Three lower bounds compared for a sum of exponentials

(a) A particle in three dimensions has H = −∇² + V with V = −8e^(−r) − e^(−3r) (ħ²/2m = 1). E₀ is its lowest energy. Bound E₀ by a solvable potential, by a factorization and by Temple's inequality.
(b) As in (a), with V = −36e^(−r) − e^(−3r).

Bounds are rounded outwards (lower ones down, upper ones up), and energy variances are rounded up. Gaps, percentages and ratios of misses come from the rounded numbers as printed.

(a) The ground state has no node, so work among s states. On u = rψ, with u(0) = 0, H acts as −u″ + Vu. Put z = 1 − e^(−r) ∈ (0, 1), so that z′ = 1 − z and V = −9 + 11z − 3z² + z³.

The Hulthén potential V₀ = −3/z has levels eₙ = −(3 + (n + 1)²)²/(2n + 2)² while (n + 1)² < 3, and a continuum from −3. Since
  z(V − V₀ − 5/3) = 3 − 32z/3 + 11z² − 3z³ + z⁴ = (z² − 3z/2 + 1/2)² + (275/36)(z − 3/5)² + z²/9 ≥ 0
min–max gives E₀ ≥ −4 + 5/3 = −7/3.

For real W(r), integrating ‖u′ + Wu‖² by parts gives H = A†A + U, with A = d/dr + W and U = V + W′ − W² (it is enough to treat u that vanish near r = 0). As A†A ≥ 0, E₀ ≥ inf U, and a number lies under U if the difference can be written with no negative term. With W = a/z + bz, U = −(a² + a)/z² + a/z − 2ab + b − 9 + (11 − b)z − (b² + 3)z² + z³, and inf U is largest near a = −0.685 and b = 2.09. For W = 2z − 3/(5z),
  W′ = 3/(5z²) − 3/(5z) + 2 − 2z and W² = 9/(25z²) − 12/5 + 4z²
  U = 6/(25z²) − 3/(5z) − 23/5 + 9z − 7z² + z³
  z²(U + 33/16) = 6/25 − 3z/5 − 203z²/80 + 9z³ − 7z⁴ + z⁵ = (z − 2/5)²[(1 − z)[z(26/5 − z) + 33/25] + 19/250] + (13/80)(z − 8/25)² ≥ 0
so E₀ ≥ −33/16 > −2.063.

Let E₁ be the bottom of the rest of the spectrum in this sector. The Hulthén potential V₀ = −5/z has levels eₙ = −(5 + (n + 1)²)²/(2n + 2)² while (n + 1)² < 5, and a continuum from −5. Since
  z(V − V₀ − 37/8) = 5 − 109z/8 + 11z² − 3z³ + z⁴ = (z² − 3z/2 + 1/2)² + (31/4)(z − 97/124)² + 15/1984 ≥ 0
min–max gives E₁ ≥ −81/16 + 37/8 = −7/16 > −1/2. If E₁ ≥ ρ, then (H − E₀)(H − ρ) ≥ 0, so a state of mean energy η < ρ and variance σ² gives Temple's bounds η − σ²/(ρ − η) ≤ E₀ ≤ η.

For u = (1 + 3z/2)φ with φ = z e^(−r), (H + 2)u = (4 − 13z + 27z²/2 − 7z³/2 + 3z⁴/2)φ. Averaging over the normalized φ², ⟨zⁿ⁺¹⟩/⟨zⁿ⟩ = (n + 3)/(n + 5), so ⟨z⟩ = 3/5, ⟨z²⟩ = 2/5, ⟨z³⟩ = 2/7, ⟨z⁴⟩ = 3/14, ⟨z⁵⟩ = 1/6, ⟨z⁶⟩ = 2/15, ⟨z⁷⟩ = 6/55 and ⟨z⁸⟩ = 1/11. Then
  ‖u‖² = ⟨1 + 3z + 9z²/4⟩ = 1 + 9/5 + 9/10 = 37/10
  (u, (H + 2)u) = ⟨4 − 7z − 6z² + 67z³/4 − 15z⁴/4 + 9z⁵/4⟩ = 4 − 21/5 − 12/5 + 67/14 − 45/56 + 3/8 = 123/70
  ‖(H + 2)u‖² = ⟨16 − 104z + 277z² − 379z³ + 1141z⁴/4 − 267z⁵/2 + 211z⁶/4 − 21z⁷/2 + 9z⁸/4⟩ = 16 − 312/5 + 554/5 − 758/7 + 489/8 − 89/4 + 211/30 − 63/55 + 9/44 = 1999/1848
so η = −2 + (123/70)/(37/10) = −395/259 and σ² = (1999/1848)/(37/10) − (123/259)² < 0.0669. Thus E₀ ≥ −395/259 − 0.0669/(−1/2 + 395/259) > −1.591.

So −1.591 ≤ E₀ ≤ −1.525, a gap of 4.3% of the binding energy. Numerically (uncertified) E₀ ≈ −1.5348. On the same scale the lower bounds −2.334, −2.063 and −1.591 miss it by 52%, 34% and 3.7%, and the upper by 0.64%. Here Temple's inequality comes 0.5282/0.0562 ≈ 9.4 times closer than the factorization.

(b) Put z = 1 − e^(−r) ∈ (0, 1), so that z′ = 1 − z and V = −37 + 39z − 3z² + z³.

The Hulthén potential V₀ = −5/z has levels eₙ = −(5 + (n + 1)²)²/(2n + 2)² while (n + 1)² < 5, and a continuum from −5. Since
  z(V − V₀ + 29/3) = 5 − 82z/3 + 39z² − 3z³ + z⁴ = (z − 1/3)²[(z − 7/6)² + 9469/360] + (3481/360)(z − 79/177)² ≥ 0
min–max gives E₀ ≥ −9 − 29/3 = −56/3.

With W = a/z + bz + kz², U = −(a² + a)/z² + a/z − 2ab + b − 37 + (−2ak − b + 2k + 39)z − (b² + 2k + 3)z² + (1 − 2bk)z³ − k²z⁴, and inf U is largest near a = −0.907, b = 7.94 and k = −3.86. For W = −9/(10z) + 79z/10 − 39z²/10,
  W′ = 9/(10z²) − 9/(10z) + 79/10 − 157z/10 + 39z²/5 and W² = 81/(100z²) − 711/50 + 351z/50 + 6241z²/100 − 3081z³/50 + 1521z⁴/100
  U = 9/(100z²) − 9/(10z) − 372/25 + 407z/25 − 5761z²/100 + 3131z³/50 − 1521z⁴/100
  z²(U + 5041/320) = 9/100 − 9z/10 + 1397z²/1600 + 407z³/25 − 5761z⁴/100 + 3131z⁵/50 − 1521z⁶/100 = (z − 1/2)²[(z − 1/6)²[z(2117/50 − 1521z/100) + 2483/600] + 4(z − 53/240)² + 107/43200] + (19/100)(z − 1/4)² ≥ 0
so E₀ ≥ −5041/320 > −15.76.

The Hulthén potential V₀ = −11/z has levels eₙ = −(11 + (n + 1)²)²/(2n + 2)² while (n + 1)² < 11, and a continuum from −11. Since
  z(V − V₀ − 29/8) = 11 − 325z/8 + 39z² − 3z³ + z⁴ = (z − 1/2)²[(z − 1)² + 415/32] + (729/32)(z − 31/54)² ≥ 0
min–max gives E₁ ≥ −225/16 + 29/8 = −167/16 > −21/2.

For u = (1 + 4z)φ with φ = z e^(−5r/2), (H + 15)u = (−2/z + 119/4 − 130z + 153z² − 11z³ + 4z⁴)φ. Averaging over the normalized φ², ⟨zⁿ⁺¹⟩/⟨zⁿ⟩ = (n + 3)/(n + 8), so ⟨1/z²⟩ = 21, ⟨1/z⟩ = 7/2, ⟨z⟩ = 3/8, ⟨z²⟩ = 1/6, ⟨z³⟩ = 1/12, ⟨z⁴⟩ = 1/22, ⟨z⁵⟩ = 7/264, ⟨z⁶⟩ = 7/429, ⟨z⁷⟩ = 3/286 and ⟨z⁸⟩ = 1/143. Then
  ‖u‖² = ⟨1 + 8z + 16z²⟩ = 1 + 3 + 8/3 = 20/3
  (u, (H + 15)u) = ⟨−2/z + 87/4 − 11z − 367z² + 601z³ − 40z⁴ + 16z⁵⟩ = −7 + 87/4 − 33/8 − 367/6 + 601/12 − 20/11 + 14/33 = −163/88
  ‖(H + 15)u‖² = ⟨4/z² − 119/z + 22481/16 − 8347z + 52095z²/2 − 80901z³/2 + 26507z⁴ − 4406z⁵ + 1345z⁶ − 88z⁷ + 16z⁸⟩ = 84 − 833/2 + 22481/16 − 25041/8 + 17365/4 − 26967/8 + 26507/22 − 15421/132 + 9415/429 − 12/13 + 16/143 = 4573/208
so η = −15 + (−163/88)/(20/3) = −26889/1760 and σ² = (4573/208)/(20/3) − (489/1760)² < 3.23. Thus E₀ ≥ −26889/1760 − 3.23/(−21/2 + 26889/1760) > −15.96.

So −15.76 ≤ E₀ ≤ −15.27, a gap of 3.2% of the binding energy. Numerically (uncertified) E₀ ≈ −15.443. On the same scale the lower bounds −18.67, −15.76 and −15.96 miss it by 21%, 2.1% and 3.3%, and the upper by 1.1%. Here the factorization comes 0.517/0.317 ≈ 1.6 times closer than Temple's inequality.